Three protons and five neutrons in the 0f7/2 shell with a quadrupole force: bounds on the lowest T = 1 level

Three protons and five neutrons occupy one j = 7/2 orbit, a finite basis of 16 states. In MeV,
H = −n₀ − 0.81 n₁ − 0.47 n₂ − 0.05 n₃ + 0.33 n₄ + 0.52 n₅ + 0.33 n₆ − 0.47 n₇,
where n_J counts the pairs of angular momentum J = 0, …, 7 (isospin 1 for even J, 0 for odd). The pair energies are those of a pure quadrupole–quadrupole attraction, rounded. Bound E, the lowest of the 184 levels with isospin T = 1 and any total spin I.

Bounds are rounded outwards (lower ones down, upper ones up), and the certificate's collected terms down. Gaps and percentages come from the printed numbers.

⟨H⟩ depends only on the mean n_J ≥ 0, so minimizing it under any conditions that every state obeys bounds E from below. There are 8·7/2 = 28 pairs, so E ≥ 28·(−1) = −28. Written as a sum over pairs, T² fixes Y = n₀ + n₂ + n₄ + n₆ at T(T + 1)/2 + 3·8·6/8 = 19. These sum rules give −26.29, at n₀ = 19 and n₁ = 9.

The square of the rank-k multipole operator (k = 1, …, 7) can't be negative. Recoupled into pairs, it is G_k = 8 + 2 Σ R_k(J) n_J ≥ 0, with R_k(J) = −8(−1)^J{7/2 7/2 J; 7/2 7/2 k} (a 6j symbol). The isovector one (k ≥ 1) is G′_k = 24 + 2 (Σ_(J even) − 3 Σ_(J odd)) R_k(J) n_J ≥ 0. The SO(5) quasi-spin Casimir gives n₀ = [(8 − v)(14 − v)/4 + t(t + 1) − 2]/8 at seniority v and reduced isospin t. State counting allows (v, t) = (2, 1), (2, 0), (4, 2), (4, 1), (6, 1) and (6, 0), with n₀ = 9/4, 2, 7/4, 5/4, 1/2 and 1/4, so 1/4 ≤ n₀ ≤ 9/4.

Of these 16 inequalities the minimum violates seven. Each step imposes the violated one that raises the bound most. Only the closest runners-up are named, and bounds come from the unrounded minima.
1. G₁ = 8 − (126 n₀ + 118 n₁ + 102 n₂ + 78 n₃ + 46 n₄ + 6 n₅ − 42 n₆ − 98 n₇)/63 is −328/7 there. Imposing G₁ ≥ 0 gives E ≥ −15.25, at n₀ = 13, n₆ = 6 and n₇ = 9. In its place, G₃ (which was −41) would give −15.95, G′₇ (which was −56) would give −16.27 and n₀ ≤ 9/4 would give −17.42.
2. G₇ = 8 − (12870 n₀ − 10010 n₁ + 6006 n₂ − 2730 n₃ + 910 n₄ − 210 n₅ + 30 n₆ − 2 n₇)/6435 is −18.0 there. Imposing G₇ ≥ 0 gives E ≥ −9.26, at n₀ ≈ 7.38, n₁ ≈ 4.37, n₆ ≈ 11.62 and n₇ ≈ 4.63. In its place, n₀ ≤ 9/4 would give −10.99, G′₁ (which was −40) would give −11.26 and G₃ (which was −20) would give −11.33.
3. G₃ = 8 − (462 n₀ + 286 n₁ + 22 n₂ − 186 n₃ − 202 n₄ + 6 n₅ + 238 n₆ − 98 n₇)/231 is −22.2 there. Imposing G₃ ≥ 0 gives E ≥ −8.30, at n₀ ≈ 0.00312, n₁ ≈ 2.09, n₂ ≈ 12.02, n₆ ≈ 6.97 and n₇ ≈ 6.91. In its place, G′₇ (which was −11) would give −8.50.
4. G′₁ = 24 − (126 n₀ − 354 n₁ + 102 n₂ − 234 n₃ + 46 n₄ − 18 n₅ − 42 n₆ + 294 n₇)/63 is −11.3 there. Imposing G′₁ ≥ 0 gives E ≥ −6.67, at n₁ = 35/12, n₂ = 347/36, n₄ = 83/44, n₆ = 740/99 and n₇ = 73/12. In its place, G₆ (which was −1.7) would give −7.95.
5. Imposing n₀ ≥ 1/4 gives E ≥ −6.58, at n₀ = 1/4, n₁ = 35/12, n₂ = 82/9, n₄ = 25/11, n₆ ≈ 7.37 and n₇ = 73/12. In its place, G₆ (which was −2.0) would give −6.60.
6. G′₂ = 24 + (210 n₀ − 510 n₁ + 98 n₂ − 30 n₃ − 70 n₄ + 330 n₅ − 70 n₆ − 294 n₇)/105 is −4.62 there. Imposing G′₂ ≥ 0 gives E ≥ −6.53, at n₀ = 1/4, n₁ = 49/22, n₂ = 861/88, n₃ ≈ 0.846, n₄ ≈ 1.17, n₆ ≈ 7.79 and n₇ ≈ 5.93. In its place, G₆ (which was −1.4) would give −6.53.
7. G₄ = 8 + (1386 n₀ + 506 n₁ − 462 n₂ − 606 n₃ + 154 n₄ + 618 n₅ − 462 n₆ + 98 n₇)/693 is −1.23 there. Imposing G₄ ≥ 0 gives E ≥ −6.40, at n₀ ≈ 0.584, n₁ ≈ 2.19, n₂ ≈ 9.11, n₃ ≈ 0.890, n₄ ≈ 1.63, n₆ ≈ 7.67 and n₇ ≈ 5.92.
Now all 16 hold, and G₇ and n₀ ≥ 1/4 are no longer tight. For a certificate, subtract the conditions with rounded multipliers, collect terms, and give all 28 pairs the lowest coefficient:
H ≥ H − 0.3776 G₁ − 0.344 G₃ − 0.1546 G′₁ − 0.05931 G′₂ − 0.09926 G₄ − 0.7652 (Y − 19)
≥ 2.8380 − 0.3300 n₀ − 0.3300 n₁ − 0.3300 n₂ − 0.3300 n₃ − 0.3300 n₄ + 0.2458 n₅ − 0.3299 n₆ − 0.3299 n₇
≥ 2.8380 − 28·0.3300 ≥ −6.41. The unrounded certificate, which isn't printed, proves the stronger −6.40.
Leaving out one group at a time, the linear program falls to −9.06 without the odd-rank G_k, to −7.95 without the G′_k and to −6.53 without the even-rank G_k, and can spare seniority.

Trial states in this sector bound E from above. The best T = 1 vector in 256 determinants (20 ms), with n_J ≈ 1.24, 1.38, 5.31, 1.63, 4.91, 1.64, 7.54, 4.35, gives E ≤ −2.02. The best vector's excess of 4.39 MeV over −6.41 comes from the certificate's terms (multiplier times value in the unrounded state), led by 0.1546·8.32 for G′₁ (29%), 0.344·2.94 for G₃ (23%), 0.5758·1.64 for n₅ (22%), 0.05931·8.90 for G′₂ (12%) and 0.09926·4.67 for G₄ (11%).

For O of the form a†a†a† (T1) or a†a†a (T2), the three-body terms of O†O + OO† ≥ 0 cancel, which leaves 37 matrix conditions on the n_J, of size ≤ 8. Step 7 violates 24, above all T2 at rank 3/2 and isospin 1/2. That one implies 99 n₀ − 25 n₁ + 10 n₂ − 28 n₃ + 41 n₄ + 167 n₅ − 39 n₆ − 27 n₇ ≥ 0, where step 7 has −323, and this cut alone gives −5.53. With all 37, a minimum (uncertified) has n_J ≈ 2.25, 1.29, 4.98, 1.56, 4.51, 1.33, 7.26, 4.82.
conditions | E ≥ | gap | time
sum rules | −26.29 | 665% | <1 ms
linear program | −6.40 | 120% | 1 ms
+ T1 | −3.85 | 50% | 20 ms
+ T2 | −3.41 | 38% | 60 ms
Gaps to the upper bound are shares of the 3.65 MeV of binding below 1.63, the mean energy of all T = 1 states. So −3.41 ≤ E ≤ −2.02 MeV, with the lower bound from the T2 row, whose own certificate isn't printed.

At fixed I, Σ J(J + 1) n_J is fixed too, and each spin gets its own two lower bounds and upper bound. Here are eight of them.
I | levels | linear program | + T1, T2 | E ≤
0 | 2 | −6.36 | −2.53 | 1.16
1 | 11 | −6.36 | −3.35 | −1.98
2 | 13 | −6.26 | −3.34 | −2.02
3 | 21 | −6.12 | −3.25 | −1.59
4 | 20 | −5.92 | −3.11 | −1.97
5 | 23 | −5.68 | −2.93 | −1.68
6 | 20 | −5.40 | −2.67 | −1.62
7 | 20 | −5.06 | −2.33 | −1.26
The lowest T = 1 level lies at or below −2.02. Run on all 16 possible spins, listed or not, the linear program leaves I ≤ 12 for it, the least bound among the rest being −1.69 at I = 13. Adding T1 and T2 leaves I ≤ 7, the least bound among the rest being −1.93 at I = 8. The least of all the spins' bounds, at I = 1, sharpens the result to E ≥ −3.35 MeV.